Casimir bounds for V₈ as a closed ladder of 4 rungs with crossed diagonals

All 8 sites are V⁴⁺ (s = 1/2). H = Σ J Sᵢ·Sⱼ over 20 bonds (model values, cm⁻¹):
J = 200 on 1–6, 1–8, 2–5, 2–6, 2–7, 3–6, 3–8, 4–5, 4–7, 4–8
J = 100 on 2–3, 3–4, 5–6, 5–8
J = 60 on 1–2, 1–4, 6–7, 7–8
J = 20 on 1–5, 3–7
Bound E₀, the lowest of its 256 energies, by splitting H into solvable pieces.

Bounds are rounded outwards (lower ones down, upper ones up). Gaps, the slack and its shares come from the printed numbers.

If H is a sum of pieces, E₀ is at least the sum of their lowest eigenvalues. S(A) sums the spins on the sites A, so S(A)² = Σ s(s+1) + 2Σ Sᵢ·Sⱼ. Two such spins of sizes a and b, coupled to c (written a ⊗ b → c), have S(A)·S(B) = [c(c+1) − a(a+1) − b(b+1)]/2. Images are under the 4 symmetries generated by (2 4)(6 8) and (1 7)(2 6)(3 5)(4 8).

Minimizing each bond, E₀ ≥ −4×60×(1/2)×(1/2 + 1) − 2×20×(1/2)×(1/2 + 1) − 10×200×(1/2)×(1/2 + 1) − 4×100×(1/2)×(1/2 + 1) = −2010. That would need S₁·S(2,4,5,6,8) = −5×0.75 = −3.75, below its minimum −1.75.

A star is a site with some of its neighbours. A linear program shares the couplings among stars:
  20 S₁·S(2,4,6,8) ≥ −20×(1/2)×(2 + 1) = −30; likewise S₇·S(2,4,6,8)
  100 S₂·S(3,5,6,7) ≥ −100×(1/2)×(2 + 1) = −150; likewise S₄·S(3,5,7,8), S₆·S(1,2,3,5) and S₈·S(1,3,4,5)
  40 S₁·S(2,6,8) ≥ −40×(1/2)×(3/2 + 1) = −50; likewise S₁·S(4,6,8), S₇·S(2,4,6) and S₇·S(2,4,8)
  20 S₃·S(6,7,8) ≥ −20×(1/2)×(3/2 + 1) = −25; likewise S₅·S(1,2,4)
  80 S₃·S(6,8) ≥ −80×(1/2)×(1 + 1) = −80; likewise S₅·S(2,4)
Pairs in several pieces get their full J: 40 + 20 = 60 on 1–2; 100 + 2×40 + 20 = 200 on 1–6; 100 + 80 + 20 = 200 on 2–5; 2×100 = 200 on 2–6 (and pairs equivalent by symmetry). So E₀ ≥ −2×30 − 4×150 − 4×50 − 2×25 − 2×80 = −1070. No weights do better: ⟨Sᵢ·Sⱼ⟩ = −0.25 on 1–2, 1–4, 1–5, 2–3, 2–6, 3–4, 3–7, 4–8, 5–6, 5–8, 6–7, 7–8; −0.5 on 1–6, 1–8, 2–5, 2–7, 3–6, 3–8, 4–5, 4–7 obeys all such inequalities at this energy. But it makes S(1,2,5,6)² = 3 + 2×(−4×0.25 − 2×0.5) = −1, below its minimum 0.

Adding triangles and tetrahedra:
  5 S(1,2,5,6)² ≥ 0; likewise S(1,4,5,8)², S(2,3,6,7)² and S(3,4,7,8)²
  50 S₂·S(1,5,7) ≥ −50×(1/2)×(3/2 + 1) = −62.5; likewise S₄·S(1,5,7), S₆·S(1,3,7) and S₈·S(1,3,7)
  90 S₁·S(6,8) ≥ −90×(1/2)×(1 + 1) = −90; likewise S₇·S(2,4)
  50 S₂·S(5,7) ≥ −50×(1/2)×(1 + 1) = −50; likewise S₄·S(5,7), S₆·S(1,3) and S₈·S(1,3)
  45 S(2,3,6)² ≥ 45×(1/2)×(3/2) = 33.75; likewise S(2,5,6)², S(3,4,8)² and S(4,5,8)²
Pairs in several pieces get their full J: 50 + 10 = 60 on 1–2; 2×10 = 20 on 1–5; 90 + 2×50 + 10 = 200 on 1–6, 2–5; 90 + 10 = 100 on 2–3; 2×90 + 2×10 = 200 on 2–6 (and pairs equivalent by symmetry). Subtract the squares' s(s+1) terms, 620×0.75 = 465. So E₀ ≥ −4×62.5 − 2×90 − 4×50 + 4×33.75 − 465 = −960. Bicliques such as S(1,3,5,7)·S(2,4,6,8) gain nothing.

S(A)², S(B)² and S(A)·S(B) commute, so mixed pieces are solvable too, bonded or not:
  (20/3) S(1,5)·S(2,4,6,8) + 10 S(1,5)² is least at 1 ⊗ 2 → 1: (20/3)×(−3) + 10×2 = 0 [2 images]
  (200/3) S(2,6)·S(1,3,5,7) + 100 S(2,6)² is least at 1 ⊗ 2 → 1: (200/3)×(−3) + 100×2 = 0 [2 images]
  −(40/3) S₂·S(1,3,6,8) + (35/3) S(1,3,6,8)² is least at 1/2 ⊗ 0 → 1/2: −(40/3)×0 + (35/3)×0 = 0 [4 images]
  40 S₃·S(2,6,8) + (20/3) S(2,6,8)² is least at 1/2 ⊗ 3/2 → 1: 40×(−5/4) + (20/3)×(15/4) = −25 [4 images]
  80 S₁·S(6,8) − (110/3) S(6,8)² is least at 1/2 ⊗ 1 → 1/2: 80×(−1) − (110/3)×2 = −460/3 [2 images]
  −(140/3) S₁·S₃ ≥ −(140/3)×(1/2)×(1/2) = −35/3; likewise S₅·S₇
Pairs in several pieces get their full J: 200/3 + 20/3 − 40/3 = 60 on 1–2; 2×70/3 − 140/3 = 0 on 1–3; 80 + 200/3 + 2×70/3 + 20/3 = 200 on 1–6; 200/3 + 40 + 20/3 − 40/3 = 100 on 2–3; 2×70/3 + 2×40/3 − 220/3 = 0 on 2–4; 200/3 + 2×40 + 2×70/3 + 20/3 = 200 on 2–5; 200 + 2×40/3 − 2×40/3 = 200 on 2–6; 2×40/3 − 2×40/3 = 0 on 2–8 (and pairs equivalent by symmetry). Subtract the squares' s(s+1) terms, 560×(3/4) = 420. So E₀ ≥ −4×25 − 2×460/3 − 2×35/3 − 420 = −850.

Any state's mean energy bounds E₀ from above. A collinear state with 2, 4, 6, 8 down frustrates 1–5, 2–6, 3–7, 4–8 and gives −8×50 − 4×25 − 4×15 + 2×5 + 2×50 = −450. In a coupled state Sᵢ acts as gᵢS(A) (projection theorem), with g = 1 at first. Joining A to B adds the energy K times the product S(A)·S(B), where K = Σ J gᵢgⱼ over the bonds between them:
  Align S(1,3) to 1: g = 1/2.
  Align S(2,4) to 1: g = 1/2.
  Align S(5,7) to 1: g = 1/2.
  Align S(6,8) to 1: g = 1/2.
  S(1,3) with S(6,8), 1 ⊗ 1 → 0: product (0 − 2 − 2)/2 = −2, K = 4×200×(1/2)×(1/2) = 200, energy −400.
  S(2,4) with S(5,7), 1 ⊗ 1 → 0: product (0 − 2 − 2)/2 = −2, K = 4×200×(1/2)×(1/2) = 200, energy −400.
So E₀ ≤ −2×400 = −800, with S = 0.

method | certified E₀ | relative gap to −815.55
20 bonds | ≥ −2010.00 | 146%
+ 208 stars | ≥ −1070.00 | 31%
+ 20 triangles and tetrahedra | ≥ −960.00 | 18%
+ 129 bicliques | ≥ −960.00 | 18%
16 pieces as above | ≥ −850.00 | 4.2%
SDP, ⟨O†O⟩ ≥ 0 for O linear in the spins (11 moments, <0.1 s) | ≥ −1350.01 | 66%
SDP, O quadratic (77 moments, <0.1 s) | ≥ −815.72 | 0.021%
collinear | ≤ −450.00 | 45%
coupled | ≤ −800.00 | 1.9%
diagonalization (blocks ≤ 28, <0.1 s) | −815.56 to −815.55 | 0

Uncertified ⟨Sᵢ·Sⱼ⟩, averaged over images, in the ground state (coupled state in brackets): −0.093 (0.000) on 1–2, 0.100 (0.000) on 1–5, −0.494 (−0.500) on 1–6, −0.132 (0.000) on 2–3, −0.482 (−0.500) on 2–5, 0.092 (0.000) on 2–6. The last split's slack, −815.55 + 850 = 34.45, divides among its pieces by how far their means in that state (from unrounded correlations) exceed their minima:
piece | mean | minimum | share with images
(200/3) S(2,6)·S(1,3,5,7) + 100 S(2,6)² | 8.2 | 0 | 48%
40 S₃·S(2,6,8) + (20/3) S(2,6,8)² | −22.86 | −25 | 25%
−(40/3) S₂·S(1,3,6,8) + (35/3) S(1,3,6,8)² | 1.27 | 0 | 15%
80 S₁·S(6,8) − (110/3) S(6,8)² | −152.2 | −460/3 | 7%
(20/3) S(1,5)·S(2,4,6,8) + 10 S(1,5)² | 0.98 | 0 | 6%
−(140/3) S₁·S₃ | −11.58 | −35/3 | 1%
Rounding makes the shares total 102%.

Diagonalization finds S = 0 for the ground state. It puts other total spins, led by 1, above −638.91, so at least 176.64 cm⁻¹ higher.